Ground-state bootstrap of coupled anharmonic modes

On the whole of ℝ³, with ħ = 1, H = ½(p_x² + p_y² + p_z²) + V and
  V = −2x² + 0.25x⁴ + 0.5y² + 0.5y⁴ + 0.5z² + z⁴ + 0.5xy² − 0.25xz.
Bound the ground energy E₀ on both sides.

Bounds, including derived ones, are rounded outwards (lower ones down, upper ones up). Widths, growth factors and percentages come from the printed numbers.

The ground state is invariant under y → −y. The partial derivatives of V are
  V_x = x³ + 0.5y² − 4x − 0.25z
  V_y = 2y³ + xy + y
  V_z = 4z³ − 0.25x + z
Stationarity, ⟨[H, O]⟩ = 0, gives
  O = xp_x: ⟨p_x²⟩ = ⟨x⁴⟩ + 0.5⟨xy²⟩ − 4⟨x²⟩ − 0.25⟨xz⟩
  O = yp_y: ⟨p_y²⟩ = 2⟨y⁴⟩ + ⟨xy²⟩ + ⟨y²⟩
  O = zp_z: ⟨p_z²⟩ = 4⟨z⁴⟩ − 0.25⟨xz⟩ + ⟨z²⟩
  O = p_x: ⟨x³⟩ + 0.5⟨y²⟩ − 4⟨x⟩ − 0.25⟨z⟩ = 0
  O = p_z: 4⟨z³⟩ − 0.25⟨x⟩ + ⟨z⟩ = 0
So E₀ = ⟨ε⟩, with ε = 0.75x⁴ + 1.5y⁴ + 3z⁴ + 1.25xy² − 4x² − 0.5xz + y² + z².

Every state has ⟨O†O⟩ ≥ 0, and the ground state also has ⟨O†[H, O]⟩ ≥ 0, as O cannot lower its energy. For O = ∂_x + W, with a polynomial W, these are ⟨P⟩ ≥ 0 and ⟨N⟩ ≥ 0, where
  P = xV_x + W² − W_x, N = ½V_xx − 2WV_x + 0.5|∇W|², and likewise in the other variables.

From below:
  O = ∂_x + 0.4 + 0.2x − 0.1z − 0.2x² + 0.9y²: P₁ = 1.04x⁴ − 0.36x²y² + 0.81y⁴ − 0.08x³ + 0.04x²z + 0.86xy² − 0.18y²z − 4.12x² − 0.29xz + 0.72y² + 0.01z² + 0.56x − 0.08z − 0.04
  O = ∂_y + 1.3y + 0.2xy: P₂ = 0.04x²y² + 2y⁴ + 1.52xy² + 2.69y² − 0.2x − 1.3
  O = ∂_z − 0.1x + 1.6z + 0.1y²: P₃ = 0.01y⁴ + 4z⁴ − 0.02xy² + 0.32y²z + 0.01x² − 0.57xz + 3.56z² − 1.6
  ε − 0.5P₁ − 0.5P₂ − 0.5P₃ = 0.23x⁴ + 0.16x²y² + 0.09y⁴ + z⁴ + 0.04x³ − 0.02x²z + 0.07xy² − 0.07y²z − 1.945x² − 0.07xz − 0.705y² − 0.785z² − 0.18x + 0.04z + 1.47
This equals −3 + vᵀGv, where the positive pivots of G's Gaussian elimination show that it is a sum of squares:
  v = (z², y², x², z, x, 1), G = [1, 0, 0, 0, 0, −0.453; 0, 0.09, 0.08, −0.035, 0.035, −0.3525; 0, 0.08, 0.23, −0.01, 0.02, −0.983; 0, −0.035, −0.01, 0.121, −0.035, 0.02; 0, 0.035, 0.02, −0.035, 0.021, −0.09; −0.453, −0.3525, −0.983, 0.02, −0.09, 4.47], pivots ≈ 1.0, 0.090, 0.16, 0.10, 0.0028, 0.045
Hence E₀ ≥ −3.

From above:
  O = ∂_x + 0.6x: N₄ = −1.2x⁴ − 0.6xy² + 6.3x² + 0.3xz − 1.82
  O = ∂_y + 2.1y: N₅ = −8.4y⁴ − 4.2xy² − 1.2y² + 0.5x + 2.705
  O = ∂_z + 2.5z: N₆ = −20z⁴ + 1.25xz + z² + 3.625
  −ε − 0.63N₄ − 0.26N₅ − 0.23N₆ = 0.006x⁴ + 0.684y⁴ + 1.6z⁴ + 0.22xy² + 0.031x² + 0.0235xz − 0.688y² − 1.23z² − 0.13x − 0.39045
This equals −0.9 + vᵀGv:
  v = (z², y², xz, x², x, 1), G = [1.6, 0, 0, −0.01, 0, −0.615; 0, 0.684, 0, 0, 0.11, −0.344; 0, 0, 0.02, 0, 0, 0.01175; −0.01, 0, 0, 0.006, 0, 0; 0, 0.11, 0, 0, 0.031, −0.065; −0.615, −0.344, 0.01175, 0, −0.065, 0.50955], pivots ≈ 1.6, 0.68, 0.020, 0.0059, 0.013, 0.084
Hence E₀ ≤ 0.9.

Give weight 1 to x, y and z and weight 2 to each momentum. Both conditions, for all O up to a total weight, and stationarity, for products of two such O, form a semidefinite program in the moments. Its least and greatest ⟨H⟩ bound E₀, and its duals are checked exactly. The width between the bounds is relative to the zero-point energy, E₀ − min V ≈ 2.70.

constraints | free moments | lower | upper | width | seconds
⟨V⟩ with position moments only | 21 | −4.2310 | none | — | 0.03
weight 2, without ⟨O†[H, O]⟩ ≥ 0 | 18 | −2.84 | none | — | 0.05
weight 2 (13 operators) | 28 | −2.84 | 0.73 | 1.3 | 0.07
weight 3 (32 operators) | 78 | −1.605 | 0.30 | 0.71 | 0.5
weight 4 (71 operators) | 149 | −1.5277 | −0.62 | 0.34 | 5
weight 5 (140 operators) | 297 | −1.526106 | −0.93 | 0.22 | 83

Trial states give E₀ ≤ −1.5225 (Hartree product) and E₀ ≤ −1.526050 (24 oscillator states a variable).

With constraints left out at weight 3, each bound's distance from the opposite end of the best interval, [−1.526106, −1.526050], grows by the factor in brackets:

restriction | lower | upper
no O above weight 2 mixes three variables | −1.605 (×1.0) | 0.30 (×1.0)
⟨O†O⟩ only without momenta | −3.91 (×30) | 0.68 (×1.2)
⟨O†[H, O]⟩ ≥ 0 only to weight 2, stationarity kept | −2.84 (×17) | 0.73 (×1.2)
no O of weight 3 acts on x | −2.57 (×13) | 0.37 (×1.0)
no O of weight 3 acts on z | −1.76 (×3.0) | 0.54 (×1.1)

The same constraints bound other means. The further columns are uncertified.

mean of | certified at weight 3 | a loose optimum at weight 2, without ⟨O†[H, O]⟩ ≥ 0 | Hartree product state
x | [−1.9, 1.9] | −0.042 | −1.88
z | [−0.14, 0.13] | −0.0021 | −0.12
x² | [1.3, 3.9] | 4.09 | 3.75
y² | [0.24, 0.47] | 0.45 | 0.44
z² | [0.252, 0.273] | 0.36 | 0.27
x²y² | [0.4, 1.9] | 1.85 | 1.64
y²z² | [0.063, 0.142] | 0.16 | 0.12
xz | [0.05, 0.27] | 0.39 | 0.23
x⁴ | [5, 18] | 16.74 | 16.78

The variance of z is at least 0.232, so the dipole sum rule makes its polarizability at least 4 × 0.232² ≥ 0.215. A Gaussian with variances 0.19, 0.4 and 0.25, centred at (−1.9, 0, −0.12), gives E₀ ≤ −1.4711, above the best upper bound by 2.0% of the zero-point energy. The harmonic approximation min V + ½Σω, with min V ≈ −4.231 and ω ≈ 1.41, 1.56, 2.93, gives −1.281, which is provably too high.